Two qubits with ZZ coupling, and two modes with transverse coupling

With Pauli matrices X, Y, Z and untruncated oscillators a and b, in units of a's quantum,
H = −0.25Z₁Z₂ + a†a + b†b + 0.3(X₁ − X₂)(a + a†) + 0.3(X₁ + X₂)(b + b†).
Bound the ground energy E from below, by sums of squares and by constraints on the ground state's moments.

Bounds are rounded outwards (lower ones down, upper ones up). Gaps and percentages come from the printed numbers, unless stated otherwise.

H is real and commutes with X₁X₂, Y₁Y₂(−1)^(a†a + b†b) and the relabelling (2 → 1, 1 → 2, a → −a). A Ritz state with up to 8 quanta gives E ≤ −0.50930089, which is S ≈ 0.259 below the uncoupled level at −0.250. Dropping the squares A†A with A = 0.3(X₁ − X₂) + a and A†A with A = 0.3(X₁ + X₂) + b leaves −0.36 − 0.25Z₁Z₂, so E ≥ −0.6100, a gap of 0.39 S.

Any other squares A†A may be dropped too, if what remains acts on the qubits alone. Letting A combine a, a†, b, b† and qubit operators of the same symmetry gives −0.5558, closing 54% of that gap. Further terms in A, the best pair first, with the runners-up in brackets:
Y₁Y₂a and Y₁Y₂a†: −0.5384, 71% closed (in their place, the pair with Y₁Y₂b would reach about −0.5384 and that with X₁X₂a −0.5427).
Y₁Y₂b and Y₁Y₂b†: −0.5203, 89% closed (in their place, the pair with X₁X₂b would reach about −0.5316 and that with Z₁Z₂b −0.5321).
X₁X₂a and X₁X₂a†: −0.5192, 90% closed (in their place, the pair with Z₁Z₂a would reach about −0.5192 and that with X₁X₂b −0.5192).
X₁X₂b and X₁X₂b†: −0.5173, 92% closed (in their place, the pair with Z₁Z₂b would reach about −0.5173 and that with Z₁Z₂a −0.5174).
Z₁Z₂a and Z₁Z₂a†: −0.5146, 95% closed (in their place, the pair with Z₁Z₂b would reach about −0.5146).

Pruned and rounded, such a certificate is H = R + Σ Qᵢⱼvᵢ†vⱼ, with Q positive semidefinite and given by its lower triangle:
v = (X₁ − X₂, i(Y₁Z₂ − Z₁Y₂), a, a†, Y₁Y₂a, Y₁Y₂a†),
Q = [0.059; 0.031, 0.059; 0.134, 0.016, 0.488; 0.016, 0.016, 0, 0.012; 0.016, 0.134, −0.012, 0, 0.488; 0.016, 0.016, 0, 0.012, 0, 0.012].
v = (X₁ + X₂, i(Y₁Z₂ + Z₁Y₂), b, b†, Y₁Y₂b, Y₁Y₂b†),
Q = [0.059; 0.031, 0.059; 0.134, 0.016, 0.488; 0.016, 0.016, 0, 0.012; −0.016, −0.134, 0.012, 0, 0.488; −0.016, −0.016, 0, −0.012, 0, 0.012].
Expanding reproduces H's terms with oscillators, here up to adjoints and relabelling:
X₁a: 0.134 + 0.016 + 0.134 + 0.016 = 0.3
X₁b: 0.134 + 0.016 + 0.134 + 0.016 = 0.3
a†a: 0.488 + 0.012 + 0.488 + 0.012 = 1
b†b: 0.488 + 0.012 + 0.488 + 0.012 = 1
iY₁Z₂a: −0.016 + 0.016 − 0.016 + 0.016 = 0
iY₁Z₂b: −0.016 + 0.016 − 0.016 + 0.016 = 0
Y₁Y₂a†a: −2·0.012 + 2·0.012 = 0
Y₁Y₂b†b: 2·0.012 − 2·0.012 = 0
What remains is R = −0.52 − 0.002Z₁Z₂, whose lowest eigenvalue gives E ≥ −0.522. This short version closes 87% of the first gap.

Allowing every A that is linear in the oscillators is the same as minimizing ⟨H⟩ over moments of degree 2 with all ⟨A†A⟩ ≥ 0, and gives −0.5118. An eigenstate also has ⟨[H, O]⟩ = 0, which that optimum violates. Of the most violated cases, these four gain most, with shares from unrounded bounds:
[H, iY₁Z₂a] = −0.3(Y₁Y₂ + Z₁Z₂) − 0.5X₁a − iY₁Z₂a − 0.6(Y₁Y₂a² + Y₁Y₂a†a + Z₁Z₂a² + Z₁Z₂a†a − Y₁Y₂ab − Y₁Y₂b†a + Z₁Z₂ab + Z₁Z₂b†a) has the mean −0.0064. Imposed alone, it closes under 1% of what is left.
[H, iY₁Z₂b] = 0.3(Y₁Y₂ − Z₁Z₂) − 0.5X₁b − iY₁Z₂b − 0.6(Y₁Y₂ab + Y₁Y₂a†b + Z₁Z₂ab + Z₁Z₂a†b − Y₁Y₂b² − Y₁Y₂b†b + Z₁Z₂b² + Z₁Z₂b†b) has the mean −0.0064. Imposed alone, it closes under 1% of what is left.
[H, X₁a] = −0.3 + 0.3X₁X₂ − X₁a − 0.5iY₁Z₂a has the mean 0.0064. Imposed alone, it closes under 1% of what is left.
[H, X₁b] = −0.3 − 0.3X₁X₂ − X₁b − 0.5iY₁Z₂b has the mean 0.0064. Imposed alone, it closes under 1% of what is left.
A ground state has ⟨O†[H, O]⟩ ≥ 0 as well, since O cannot lower its energy. The cases that limit the fourth moments are
O = a²: ⟨0.6(X₁a†²a − X₂a†²a) + 2a†²a²⟩ ≤ 0.
O = ab: ⟨0.3(X₁a†b†a + X₂a†b†a + X₁a†b†b − X₂a†b†b) + 2a†b†ab⟩ ≤ 0.
O = b²: ⟨0.6(X₁b†²b + X₂b†²b) + 2b†²b²⟩ ≤ 0.

In the table O runs over the products whose commutator fits the degree, and ⟨Oᵢ†[H, Oⱼ]⟩ is a positive matrix.
constraints | moments | lower bound | gap/S | time
degree 2: squares | 23 | −0.5118 | 0.0096 | 10 ms
and [H, O] | 23 | −0.5113 | 0.0077 | 20 ms
and O†[H, O] | 23 | −0.5113 | 0.0077 | 30 ms
degree 4: squares alone | 87 | −0.5118 | 0.0096 | 70 ms
and O†[H, O] for O = a², ab, b² | 87 | −0.509323 | 8.5e-5 | 50 ms
and [H, O] | 87 | −0.509319 | 7.0e-5 | 70 ms
and O†[H, O] | 87 | −0.50930095* | 2.3e-7 | 0.2 s
*Proved, but the solver was too inaccurate to tell whether these constraints give more.
Squares of degree 4 alone gain nothing, as their quartic terms cannot cancel. The solver's residuals are bounded with the ground state's ‖aᵏψ‖ ≤ 0.6ᵏ and ‖bᵏψ‖ ≤ 0.6ᵏ, which follow from taking those powers for O. Maximizing ⟨H⟩ under the last row's constraints gives E ≤ −0.5093008 with no trial state.

With ⟨H⟩ held below the Ritz bound, the sixth row encloses these moments of the equal mixture of ground states:
moment | first row's optimum (uncertified) | proved
⟨Z₁Z₂⟩ | 0.690 | [0.6898, 0.6900]
⟨X₁a⟩ | −0.237 | [−0.47, 0.01]
⟨X₁b⟩ | −0.237 | [−0.47, 0.01]
⟨a²⟩ | 0.142 | [−0.01, 0.28]
⟨a†a⟩ | 0.115 | [−0.01, 0.22]
⟨b†b⟩ | 0.115 | [−0.01, 0.22]